The zero-point energy of springs on the complete bipartite graph of 3 + 3 sites

Each site has a position x and a momentum p = −i∂/∂x. Enclose the lowest eigenvalue E₀ of
  (a) 2H = Σ pᵢ² + x₁² + x₂² + x₃² + x₄² + x₅² + x₆² + (x₁ − x₄)² + (x₁ − x₅)² + (x₁ − x₆)² + (x₂ − x₄)² + (x₂ − x₅)² + (x₂ − x₆)² + (x₃ − x₄)² + (x₃ − x₅)² + (x₃ − x₆)²
  (b) 2H = Σ pᵢ² + x₁² + x₂² + x₃² + x₄² + x₅² + x₆² + 2(x₁ − x₄)² + 2(x₁ − x₅)² + 2(x₁ − x₆)² + 2(x₂ − x₄)² + 2(x₂ − x₅)² + 2(x₂ − x₆)² + 2(x₃ − x₄)² + 2(x₃ − x₅)² + 2(x₃ − x₆)²

Bounds are rounded outwards (lower ones down, upper ones up), and the rounded matrix W has its diagonal lowered where the proof needs it. Percentages come from the rounded numbers as printed.

(a) The potential is xᵀKx/2, with K = [[4, 0, 0, −1, −1, −1], [0, 4, 0, −1, −1, −1], [0, 0, 4, −1, −1, −1], [−1, −1, −1, 4, 0, 0], [−1, −1, −1, 0, 4, 0], [−1, −1, −1, 0, 0, 4]]. Dropping the springs gives E₀ ≥ 3, and a product of Gaussians gives E₀ ≤ ½Σ√Kᵢᵢ = 6. The exact answer is ½ tr √K, so let W be a rounded, symmetric √K. With A = ∇ + Wx and R = K − W², 2H = A†·A + ΣWᵢᵢ + xᵀRx. If R is diagonally dominant then R ⪰ 0, and ½ tr W is a lower bound. The energy of the state exp(−xᵀWx/2) exceeds that by ¼ tr(RW⁻¹), which is at most (tr R)/(4w) if W ⪰ w > 0.

Keeping only the diagonal and the bonds, take W = [[1.7, 0, 0, −0.3, −0.3, −0.3], [0, 1.7, 0, −0.3, −0.3, −0.3], [0, 0, 1.7, −0.3, −0.3, −0.3], [−0.3, −0.3, −0.3, 1.7, 0, 0], [−0.3, −0.3, −0.3, 0, 1.7, 0], [−0.3, −0.3, −0.3, 0, 0, 1.7]].
Then R = [[0.84, −0.27, −0.27, 0.02, 0.02, 0.02], [−0.27, 0.84, −0.27, 0.02, 0.02, 0.02], [−0.27, −0.27, 0.84, 0.02, 0.02, 0.02], [0.02, 0.02, 0.02, 0.84, −0.27, −0.27], [0.02, 0.02, 0.02, −0.27, 0.84, −0.27], [0.02, 0.02, 0.02, −0.27, −0.27, 0.84]], whose diagonal dominates by 0.24, 0.24, 0.24, 0.24, 0.24, 0.24. So E₀ ≥ 5.1. Gershgorin's discs give w = 0.8, and E₀ ≤ 5.1 + 5.04/(4·0.8) = 6.675, which does not improve on the earlier upper bound.

Take W = [[1.92, −0.06, −0.06, −0.28, −0.28, −0.28], [−0.06, 1.92, −0.06, −0.28, −0.28, −0.28], [−0.06, −0.06, 1.92, −0.28, −0.28, −0.28], [−0.28, −0.28, −0.28, 1.92, −0.06, −0.06], [−0.28, −0.28, −0.28, −0.06, 1.92, −0.06], [−0.28, −0.28, −0.28, −0.06, −0.06, 1.92]].
Then R = [[0.0712, −0.0084, −0.0084, 0.008, 0.008, 0.008], [−0.0084, 0.0712, −0.0084, 0.008, 0.008, 0.008], [−0.0084, −0.0084, 0.0712, 0.008, 0.008, 0.008], [0.008, 0.008, 0.008, 0.0712, −0.0084, −0.0084], [0.008, 0.008, 0.008, −0.0084, 0.0712, −0.0084], [0.008, 0.008, 0.008, −0.0084, −0.0084, 0.0712]], whose diagonal dominates by 0.0304, 0.0304, 0.0304, 0.0304, 0.0304, 0.0304. So E₀ ≥ 5.76. Gershgorin's discs give w = 0.96, and E₀ ≤ 5.76 + 0.4272/(4·0.96) = 4697/800 ≤ 5.8713.

Hence 5.76 ≤ E₀ ≤ 5.8713, a gap of 3.9% of the upper bound on what the springs add (5.8713 − 3 = 2.8713). Numerically (uncertified) E₀ ≈ 5.8229, so the lower bound has 57% of the slack.

(b) Now K = [[7, 0, 0, −2, −2, −2], [0, 7, 0, −2, −2, −2], [0, 0, 7, −2, −2, −2], [−2, −2, −2, 7, 0, 0], [−2, −2, −2, 0, 7, 0], [−2, −2, −2, 0, 0, 7]]. Without springs, E₀ ≥ 3, and a product of Gaussians gives E₀ ≤ ½Σ√Kᵢᵢ = 3√7 ≤ 7.9373.

Keeping only the diagonal and the bonds, take W = [[2.2, 0, 0, −0.4, −0.4, −0.4], [0, 2.2, 0, −0.4, −0.4, −0.4], [0, 0, 2.2, −0.4, −0.4, −0.4], [−0.4, −0.4, −0.4, 2.2, 0, 0], [−0.4, −0.4, −0.4, 0, 2.2, 0], [−0.4, −0.4, −0.4, 0, 0, 2.2]].
Then R = [[1.68, −0.48, −0.48, −0.24, −0.24, −0.24], [−0.48, 1.68, −0.48, −0.24, −0.24, −0.24], [−0.48, −0.48, 1.68, −0.24, −0.24, −0.24], [−0.24, −0.24, −0.24, 1.68, −0.48, −0.48], [−0.24, −0.24, −0.24, −0.48, 1.68, −0.48], [−0.24, −0.24, −0.24, −0.48, −0.48, 1.68]], whose diagonal dominates by 0, 0, 0, 0, 0, 0. So E₀ ≥ 6.6. Gershgorin's discs give w = 1, and E₀ ≤ 6.6 + 10.08/(4·1) = 9.12, which does not improve on the earlier upper bound.

Take W = [[2.52, −0.12, −0.12, −0.44, −0.44, −0.44], [−0.12, 2.52, −0.12, −0.44, −0.44, −0.44], [−0.12, −0.12, 2.52, −0.44, −0.44, −0.44], [−0.44, −0.44, −0.44, 2.52, −0.12, −0.12], [−0.44, −0.44, −0.44, −0.12, 2.52, −0.12], [−0.44, −0.44, −0.44, −0.12, −0.12, 2.52]].
Then R = [[0.04, 0.0096, 0.0096, 0.0064, 0.0064, 0.0064], [0.0096, 0.04, 0.0096, 0.0064, 0.0064, 0.0064], [0.0096, 0.0096, 0.04, 0.0064, 0.0064, 0.0064], [0.0064, 0.0064, 0.0064, 0.04, 0.0096, 0.0096], [0.0064, 0.0064, 0.0064, 0.0096, 0.04, 0.0096], [0.0064, 0.0064, 0.0064, 0.0096, 0.0096, 0.04]], whose diagonal dominates by 0.0016, 0.0016, 0.0016, 0.0016, 0.0016, 0.0016. So E₀ ≥ 7.56. Gershgorin's discs give w = 0.96, and E₀ ≤ 7.56 + 0.24/(4·0.96) = 7.6225.

Hence 7.56 ≤ E₀ ≤ 7.6225, a gap of 1.4% of the upper bound on what the springs add (7.6225 − 3 = 4.6225). Numerically E₀ ≈ 7.5943, so the lower bound has 55% of the slack.